Critical couplings of the finite-range well (1 − √r)²/√r, from Birman–Schwinger traces

In the continuum in three dimensions, H = −∇² − g v(r) (ħ = 1, mass ½), with v(r) = (1 − √r)²/√r for r < 1 and v = 0 beyond. Bound states with ℓ = 0 appear at couplings g₁ < g₂ < …. Bound the first two from the sums Tₙ = Σⱼ gⱼ⁻ⁿ, then repeat for ℓ = 1 and for ℓ = 2.

Bounds are rounded outwards (lower ones down, upper ones up). Percentages come from the printed numbers.

At zero energy the radial function is f, with f″ + 2f′/r = −g v f and f(0) = 1. It joins 1/r at r = 1 when the Jost function D(g) = f(1) + f′(1) vanishes. In f = Σ(−g)ⁿfₙ, with f₀ = 1, the step from v fₙ to fₙ₊₁ turns r^p into r^(p+2)/((p + 2)(p + 3)). With D = Σ(−g)ⁿdₙ, so that dₙ₊₁ = ∫₀¹ r v fₙ dr:

v f₀ = 1/√r − 2 + √r
f₁ = 4r^(3/2)/15 − r²/3 + 4r^(5/2)/35
d₁ = 2/3 − 1 + 2/5 = 1/15 ≈ 0.06666667
v f₁ = 4r/15 − 13r^(3/2)/15 + 22r²/21 − 59r^(5/2)/105 + 4r³/35
f₂ = r³/45 − 52r^(7/2)/945 + 11r⁴/210 − 236r^(9/2)/10395 + 2r⁵/525
d₂ = 4/45 − 26/105 + 11/42 − 118/945 + 4/175 = 11/9450 ≈ 0.001164021
v f₂ = r^(5/2)/45 − 94r³/945 + 349r^(7/2)/1890 − 271r⁴/1485 + 10561r^(9/2)/103950 − 1576r⁵/51975 + 2r^(11/2)/525
f₃ = 4r^(9/2)/4455 − 47r⁵/14175 + 698r^(11/2)/135135 − 271r⁶/62370 + 21122r^(13/2)/10135125 − 197r⁷/363825 + 8r^(15/2)/133875
d₃ = 1297/141891750 ≈ 9.140771×10⁻⁶
d₄ ≈ 4.055997×10⁻⁸, d₅ ≈ 1.154244×10⁻¹⁰, d₆ ≈ 2.283456×10⁻¹³

Decimals are shown rounded, and later steps use unrounded values. D is the determinant Π(1 − g/gⱼ) of a positive kernel, so T₁ = d₁, T₂ = d₁T₁ − 2d₂, and so on by Newton's identities:

T₂ = 1/225 − 11/4725 = 2/945 ≈ 0.002116402
T₃ = 2/14175 − 11/141750 + 1297/47297250 = 86/945945 ≈ 0.00009091438
T₄ = 86/14189175 − 11/4465125 + 1297/2128376250 − 334603/2062396586250 = 11122/2749862115 ≈ 4.044566×10⁻⁶
T₅ ≈ 1.810302×10⁻⁷, T₆ ≈ 8.112229×10⁻⁹

Positivity means Tₙ^(−1/n) < g₁ < Tₙ₋₁/Tₙ. By Bonferroni's inequalities, the first zero of D cut off at order n is a lower bound for odd n and an upper one for even n. A validated node count gives 22.3091044 < g₁ < 22.3091045, and brackets give each printed bound's relative error, from the middle of that interval.

n | Tₙ^(−1/n) | Tₙ₋₁/Tₙ | zero at order n
1 | 15.0 (33%) | none | 15.0 (33%)
2 | 21.73 (2.6%) | 31.5 (41%) | none
3 | 22.239 (0.31%) | 23.28 (4.4%) | 21.97 (1.5%)
4 | 22.298 (0.050%) | 22.48 (0.77%) | 22.333 (0.11%)
5 | 22.3074 (0.0076%) | 22.342 (0.15%) | 22.3080 (0.0050%)
6 | 22.30882 (0.0013%) | 22.3158 (0.030%) | 22.309138 (0.00015%)

Four traces also define a 2×2 Ritz problem, (T₁ − gT₂)(T₃ − gT₄) = (T₂ − gT₃)², or g² − 262.2243g + 5371.047 = 0. Its roots G₁ ≈ 22.3953 and G₂ ≈ 239.83 give g₁ ≤ 22.396, 2.0 times closer than T₃/T₄, and g₂ ≤ 240. Taking G₂⁻⁴ ≈ 3.02×10⁻¹⁰ out of T₄ raises that trace's bound from 22.29882 to g₁ ≥ 22.29924, which removes 4.1% of its error. Taking G₁⁻² ≈ 0.0019938 out of T₂ gives g₂ ≥ 90, which is 17% below the node count's g₂ ≈ 108.49.

For ℓ = 1, the divisor is (p + 2)(p + 5) and D = f(1) + f′(1)/3:
v f₀ = 1/√r − 2 + √r
f₁ = 4r^(3/2)/27 − r²/5 + 4r^(5/2)/55
d₁ = 2/9 − 1/3 + 2/15 = 1/45 ≈ 0.02222222
v f₁ = 4r/27 − 67r^(3/2)/135 + 922r²/1485 − 19r^(5/2)/55 + 4r³/55
f₂ = 2r³/243 − 268r^(7/2)/12285 + 461r⁴/20790 − 76r^(9/2)/7425 + r⁵/550
d₂ = 4/243 − 134/2835 + 461/8910 − 38/1485 + 4/825 = 181/935550 ≈ 0.0001934691
v f₂ = 2r^(5/2)/243 − 4232r³/110565 + 36017r^(7/2)/486486 − 17207r⁴/225225 + 2311r^(9/2)/51975 − 103r⁵/7425 + r^(11/2)/550
f₃ = 8r^(9/2)/32805 − 529r⁵/552825 + 72034r^(11/2)/45486441 − 17207r⁶/12162150 + 9244r^(13/2)/12837825 − 103r⁷/519750 + 2r^(15/2)/86625
d₃ = 16573/18060792750 ≈ 9.176231×10⁻⁷
d₄ ≈ 2.750664×10⁻⁹
T₂ = 1/2025 − 181/467775 = 2/18711 ≈ 0.0001068890
T₃ = 2/841995 − 181/42099750 + 16573/6020264250 = 499/602026425 ≈ 8.288673×10⁻⁷
T₄ ≈ 1.84192727×10⁻⁸ − 2.06797159×10⁻⁸ + 2.03916237×10⁻⁸ − 1.10026541×10⁻⁸ ≈ 7.128526×10⁻⁹
Then g² − 931.6098g + 93328.11 = 0, so 108.8 ≤ g₁ ≤ 114.2 and, from T₃, 185 ≤ g₂ ≤ 818.

For ℓ = 2, the divisor is (p + 2)(p + 7) and D = f(1) + f′(1)/5:
v f₀ = 1/√r − 2 + √r
f₁ = 4r^(3/2)/39 − r²/7 + 4r^(5/2)/75
d₁ = 2/15 − 1/5 + 2/25 = 1/75 ≈ 0.01333333
v f₁ = 4r/39 − 95r^(3/2)/273 + 3014r²/6825 − 131r^(5/2)/525 + 4r³/75
f₂ = r³/234 − 380r^(7/2)/32487 + 1507r⁴/122850 − 524r^(9/2)/89775 + 2r⁵/1875
d₂ = 4/585 − 38/1911 + 1507/68250 − 262/23625 + 4/1875 = 1649/21498750 ≈ 0.00007670213
d₃ ≈ 2.576807×10⁻⁷, d₄ ≈ 5.761075×10⁻¹⁰
T₂ = 1/5625 − 1649/10749375 = 262/10749375 ≈ 0.00002437351
T₃ = 262/806203125 − 1649/1612406250 + 19190881/24825144093750 ≈ 7.532710×10⁻⁸
T₄ ≈ 1.00436127×10⁻⁹ − 1.86950023×10⁻⁹ + 3.43574257×10⁻⁹ − 2.30443005×10⁻⁹ ≈ 2.661736×10⁻¹⁰
Then g² − 2105.936g + 504409.7 = 0, so 247.5 ≤ g₁ ≤ 276 and, from T₃, 331 ≤ g₂ ≤ 1831.

In these two cases node counts give g₁ ≈ 109.87 and 254.57, and g₂ ≈ 253.81 and 455.49, so g₂/g₁ goes from 4.86 to 2.31 and 1.79. Bargmann's 1/T₁ now falls short of g₁ by 59% and 71%, and T₂^(−1/2) by 12% and 20%. Since 240 < 247.5, the second ℓ = 0 level binds before the first ℓ = 2 level.